The vertical singlet–triplet gap of CH₂Cl⁻, by partitioning

CH₂Cl⁻ has the mirror plane yz, with z pointing from C to Cl and the CH₂ bisector tilted by ω from −z towards +y. It has C–H = 1.13 Å, C–Cl = 2.00 Å, ∠HCH = 99° and ω = 80°. Ĥ is the Coulomb Hamiltonian of 12 electrons (14 more are frozen) in 9 orbitals: 7a′² 2a″² 8a′² 9a′² 3a″² 10a′² of Hartree–Fock (RHF) in aug-cc-pVDZ, and the 3 virtual combinations closest to the STO-3G space. Its rounded integrals define a finite-basis problem, not the continuum one. Energies are in mEh, with totals counted from E(RHF) = −498.473 Eh. The Fock levels are 7a′ −624 (49% on C), 2a″ −317, 8a′ −263 (66% on Cl), 9a′ −226 (88% on Cl), 3a″ −198 (84% on Cl), 10a′ −103 (75% on C), 11a′ 516 (76% on C), 4a″ 820 (52% on C) and 12a′ 869. Percentages are uncertified weights of orbitals on sets of like atoms and, below, of vectors in excitations i → a of the RHF determinant (only the largest are listed). The active orbitals are then relaxed to minimize the mean energy of the two states below (CASSCF), and keep their names.

Bound G = E(triplet) − E(singlet) between the lowest states of each spin in these orbitals (labels in Cs), from growing sets of perturbatively selected configurations. Bounds are rounded outwards. Widths are taken from the printed bounds; other table entries, intermediate steps and diagnostics use unrounded values.

As an exception, the bounds on G come from the printed bounds on the two energies. The Ritz bound U is rounded up.

Each set starts from the heaviest configuration in its spin's lowest state, as found by an untimed diagonalization. The kept configurations give a Ritz bound U, with residual r. Replacing Ĥ's block among the others by anything smaller gives a lower bound, as a small Schur complement. Two choices are a flat floor q, and a scaled diagonal U + κ(D − U), with D each configuration's mean energy. The best q and κ are found from that whole block, and proved by Cholesky factorizations. For small r, the scaled bound is usually about U − e₂/κ, where e₂ = Σr²/(D − U) is the second-order correction.

The singlet (1292 ¹A′ states) starts from RHF's occupations. Its largest second-order terms are 6.16 (7a′ 2a″ → 4a″ 12a′), 5.95 (2a″² → 4a″²) and 3.05 (2a″ 10a′ → 4a″ 12a′). With a residual norm of 275.81 and q = 102, the flat bound is 52.82 − √(49.18² + 275.81²) ≈ −227.4.
kept | ms | U | ‖r‖ | q | flat bound | e₂ | κ | scaled bound | state that limits κ
1 | 930 | 3.7 | 276 | 102 | −227.4 | 51.8 | 0.36 | −111.7 | 76% 10a′ → 11a′
6 | 1100 | −13.0 | 228 | 106 | −193.4 | 33.1 | 0.40 | −87.2 | 72% 10a′ → 11a′
24 | 990 | −33.2 | 143 | 109 | −130.2 | 12.2 | 0.44 | −60.6 | 69% 10a′ → 11a′
86 | 980 | −44.7 | 61.1 | 346 | −57.2 | 1.42 | 0.58 | −47.4 | 4.6% 2a″ 9a′² 3a″ → 11a′² 4a″²
239 | 1100 | −45.79 | 31.7 | 371 | −48.94 | 0.354 | 0.60 | −46.43 | 3.6% 8a′ 9a′ 3a″² 10a′ → 11a′ 4a″² 12a′²
581 | 1900 | −46.131 | 11.8 | 381 | −46.598 | 0.0402 | 0.61 | −46.202 | 6.5% 2a″ 8a′² 9a′² 3a″ → 11a′² 4a″² 12a′²
With 239 kept, the scaled bound is 0.26 under the uncertified −46.174, and the flat one 2.8. Plain U − e₂ is no bound: with 24 kept it gives −45.4, above that −46.174.

The triplet (1692 ³A′ states) starts from 10a′ → 11a′. Its largest second-order terms are 6.53 (7a′ 2a″ 10a′ → 11a′ 4a″ 12a′), 6.05 (2a″² 10a′ → 11a′ 4a″²) and 5.14 (8a′ → 11a′). With a residual norm of 269.70 and q = 232, the flat bound is 170.26 − √(61.74² + 269.70²) ≈ −106.5.
kept | ms | U | ‖r‖ | q | flat bound | e₂ | κ | scaled bound | state that limits κ
1 | 2600 | 108.6 | 270 | 232 | −106.5 | 61.6 | 0.39 | −7.4 | 76% 9a′ → 11a′
6 | 2600 | 88.9 | 237 | 350 | −52.5 | 36.7 | 0.51 | 22.8 | 48% 9a′ 10a′ → 11a′²
35 | 2200 | 73.1 | 189 | 368 | −25.3 | 21.7 | 0.53 | 32.9 | 51% 9a′ 10a′ → 11a′²
104 | 2600 | 56.4 | 102 | 369 | 12.4 | 5.77 | 0.54 | 44.7 | 52% 9a′ 10a′ → 11a′²
301 | 2500 | 51.2 | 49.9 | 397 | 40.7 | 0.970 | 0.60 | 49.3 | 15% 9a′ 10a′ → 11a′²
763 | 4500 | 50.13 | 16.8 | 719 | 49.60 | 0.0889 | 0.63 | 49.97 | 7.7% 2a″ 8a′ 9a′² 3a″ → 11a′² 4a″² 12a′
With 301 kept, the scaled bound is 0.72 under the uncertified 50.023, and the flat one 9.3. Plain U − e₂ is no bound: with 6 kept it gives 52.2, above that 50.023. Ignoring the signs outside the kept 301, as Gershgorin's discs do, would cut κ from 0.60 to −0.31.

Factorizations show that no other symmetry of either spin in this space falls below its bound. Row by row, with the better lower bound, G lies in [−11.1, 220.3], [35.8, 176.1], [66.1, 133.7], [89.4, 103.8], [95.09, 97.63] and [96.101, 96.332]. The last is [2.6150, 2.6214] eV, with a width of 0.24% of the uncertified |G| = 96.20 mEh. In this space the singlet is lower, as row 2 is the first to show.

Varying C–Cl, with new orbitals and about 45% kept:
C–Cl | singlet | energy | triplet | energy | G
2.00 Å | ¹A′, 96% RHF's occupations | [−46.202, −46.131] | ³A′, 93% 10a′ → 11a′ | [49.97, 50.13] | [96.101, 96.332]
2.30 Å | ¹A′, 95% RHF's occupations | [−49.602, −49.561] | ³A′, 85% 10a′ → 11a′ | [11.466, 11.505] | [61.027, 61.107]
2.70 Å | ¹A′, 95% RHF's occupations | [−41.236, −41.227] | ³A′, 54% 8a′ → 11a′ | [−14.472, −14.464] | [26.755, 26.772]
3.20 Å | ¹A′, 94% RHF's occupations | [−33.848, −33.846] | ³A′, 90% 8a′ → 11a′ | [−23.606, −23.604] | [10.240, 10.244]

So G falls at each step from 2.00 Å to 3.20 Å.